Bose–Hubbard model on the square–octagon lattice at fixed chemical potential: moment bootstrap

Each site of the infinite square–octagon lattice (the 4.8.8 tiling, whose squares are joined by link bonds) holds any number of bosons, n = b†b. A site has 2 square bonds and 1 link bond.
H = −Σ_square (b_i†b_j + h.c.) − 0.1 Σ_link (b_i†b_j + h.c.) + (5/2) Σ n_i(n_i − 1) − 3 Σ n_i.
Bound e, the lowest energy per site over all particle numbers.

Bounds and proved ranges are rounded outwards (lower ends down, upper ends up). Gaps come from the rounded bounds.

For a first lower bound, dropping (b_i − b_j)†(b_i − b_j) ≥ 0 from every bond leaves (5/2)n(n − 1) − 5.1n on each site. For n = 0, 1, 2, … this convex function starts 0, −5.1, −5.2, −0.3, 9.6, so e ≥ −5.2.

Trial states give the upper bounds −3.923 from a mean-field product with ⟨n⟩ = 1.34 and |⟨b⟩| = 1.01; −4.134 from a product of clusters of 4 sites.

The bootstrap works with the moments of a large periodic lattice's ground state, which stays a ground state when averaged over the space group, complex conjugation and the global phase. Let 1 be a neighbour of site 0 across a square bond and 2 be a neighbour across a link bond, and average over the choices. Then
e = −3⟨n⟩ + (5/2)⟨b†²b²⟩ − 2⟨b₀†b₁⟩ − 0.1⟨b₀†b₂⟩.
Minimizing this under constraints that the ground state obeys gives a lower bound. For any operators O, the matrix ⟨O†O′⟩ is positive (positivity), and ⟨[H, O]⟩ = 0 (stationarity). As no O can lower the energy, the matrix G(O, O′) = ½⟨O†[H, O′] + O′†[H, O]⟩ is positive too (stability). For example,
G(b, b) = 3⟨n⟩ − 5⟨b†²b²⟩ + 2⟨b₀†b₁⟩ + 0.1⟨b₀†b₂⟩
G(b†, b†) = −3 + 7⟨n⟩ + 5⟨b†²b²⟩ − 2⟨b₀†b₁⟩ − 0.1⟨b₀†b₂⟩
G(n, n) = 2⟨b₀†b₁⟩ + 0.1⟨b₀†b₂⟩
G(b², b²) = ⟨b†²b²⟩ − 10⟨b†³b³⟩ + 4⟨b₀†²b₀b₁⟩ + 0.2⟨b₀†²b₀b₂⟩
G(b†b², b†b²) = −2⟨b†²b²⟩ − 12⟨b†³b³⟩ − 5⟨b†⁴b⁴⟩ + 4⟨b₀†²b₀b₁⟩ + 0.2⟨b₀†²b₀b₂⟩ + 2⟨b₀†³b₀²b₁⟩ + 0.1⟨b₀†³b₀²b₂⟩
G(b†², b†²) = −2 + 56⟨n⟩ + 59⟨b†²b²⟩ + 10⟨b†³b³⟩ − 8⟨b₀†b₁⟩ − 0.4⟨b₀†b₂⟩ − 4⟨b₀†²b₀b₁⟩ − 0.2⟨b₀†²b₀b₂⟩
G(b, b†b²) = −2⟨b†²b²⟩ − 5⟨b†³b³⟩ + 2⟨b₀†²b₀b₁⟩ + 0.1⟨b₀†²b₀b₂⟩

The first rung is positivity for the operators 1, b₀², b₀³, and b, b† and n on site 0 and its 3 neighbours. Later rungs add stationarity and stability, which grow with the moments in use, and these groups of operators with their adjoints (not counting any that the first rung has):
hops (6 operators): b_i†b_j, n_j on bonds at site 0
far (48 operators): b within four steps
two-step (16 operators): b_i†b_k for two-step paths that contain site 0
cubics (32 operators): b_i, n_i b_i, n_i b_j, b_i†b_j² on the hops' bonds
pairs (13 operators): b_i², b_i b_j there
quartics (19 operators): b_i†²b_i², b_i†²b_i b_j, n_i n_j there
integers: ⟨O†(n₀ − m)(n₀ − m − 1)O′⟩ is positive, for m = 0…3 and O of degree 2 or less
Each dual certificate is checked in interval arithmetic. Its residual is controlled by a priori bounds ⟨b†ᵏbᵏ⟩ ≤ 2.1, 2.1, 1.5, 1.2, … for k = 1, 2, …, which follow from G(bᵏ, bᵏ) ≥ 0.

Each row keeps the earlier constraints. Where there was a choice, the first column shows the gap that each candidate would leave, and the best was taken. Gaps to −4.134 are relative to the size of the best trial state's hopping energy, which is 2.28.
gap if added | added | moments | largest matrix | e ≥ | gap | seconds (other candidates excluded)
– | first rung | 11 | 5 | −5.777 | 72% | 0.03
– | stationarity and stability | 20 | 5 | −5.777 | 72% | 0.02
hops 15%, far 72%, two-step 46%, cubics 20%, pairs 72%, quartics 48%, integers 47% | hops | 77 | 11 | −4.474 | 15% | 0.05
far 15%, two-step 11%, cubics 9.6%, pairs 11%, quartics 7.4%, integers 15% | quartics | 174 | 30 | −4.303 | 7.4% | 0.1
far 7.4%, two-step 4.7%, cubics 7.1%, pairs 7.4%, integers 6.8% | two-step | 247 | 46 | −4.242 | 4.7% | 0.2
far 4.7%, cubics 4.5%, pairs 4.6%, integers 4.3% | integers | 262 | 46 | −4.233 | 4.3% | 0.3
far 4.3%, cubics 3.8%, pairs 4.2% | cubics | 444 | 46 | −4.221 | 3.8% | 0.6
far 3.2%, pairs 3.7% | far | 1110 | 46 | −4.208 | 3.2% | 4
– | pairs | 1110 | 46 | −4.207 | 3.2% | 4
The last rung has 171 stationarity equations. Its gap is 7.9% without stability, 5.8% without quartics, 4.8% without hops, 4.2% without two-step, 4.1% without cubics, 3.7% without far, 3.7% without integers, 3.4% without stationarity and still 3.2% without pairs.

Some optimal moments of the first and last rungs follow. They are uncertified, and quantities at an optimum use their unrounded values. Extremizing a moment on the last rung, with the energy held below the best trial state's, proves a range for it. A dash marks a first-rung moment that isn't in e, or a range that wasn't calculated.
moment | first rung | last rung | proved range
⟨n⟩ | 1.52 | 1.36 | 1.21 to 1.52
⟨b†²b²⟩ | 0.79 | 0.87 | 0.58 to 1.19
⟨b₀†b₁⟩ | 1.52 | 1.11 | 0.95 to 1.26
⟨b₀†b₂⟩ | 1.520 | 0.748 | –
⟨n₀n₁⟩ | – | 1.709 | –
⟨b†³b³⟩ | – | 0.162 | –
At the last optimum, G(b, b†b²)² ≤ G(b, b) G(b†b², b†b²) reads 0.344² ≤ 2.03 × 1.33. The density is strictly between 1 and 2, which excludes a Mott insulator of integer filling. In all, −4.207 ≤ e ≤ −4.134. Fitted to the last rung's moments, the operator A ≈ b₀ + 1.04n₀b₀ − 0.86 Σ_square b_j − 0.016 Σ_link b_j + 0.16n₀ Σ_square b_j − 0.031n₀ Σ_link b_j − 0.29 Σ_square n_j b_j − 0.053 Σ_link n_j b_j has ⟨A†A⟩ = 0.011 before rounding, against 1.4 for its first term alone, so its square is a nearly tight constraint.

With stationarity, stability, hops, quartics and two-step added, at other chemical potentials:
coefficient of Σ n | e ≥ | trial state's e | ⟨n⟩
−1/2 | −1.49 | −1.36 | 0.66 to 1.04
−7/4 | −2.698 | −2.604 | 0.89 to 1.28
−17/4 | −6.14 | −6.00 | 1.40 to 1.82
−11/2 | −8.34 | −8.20 | 1.65 to 2.08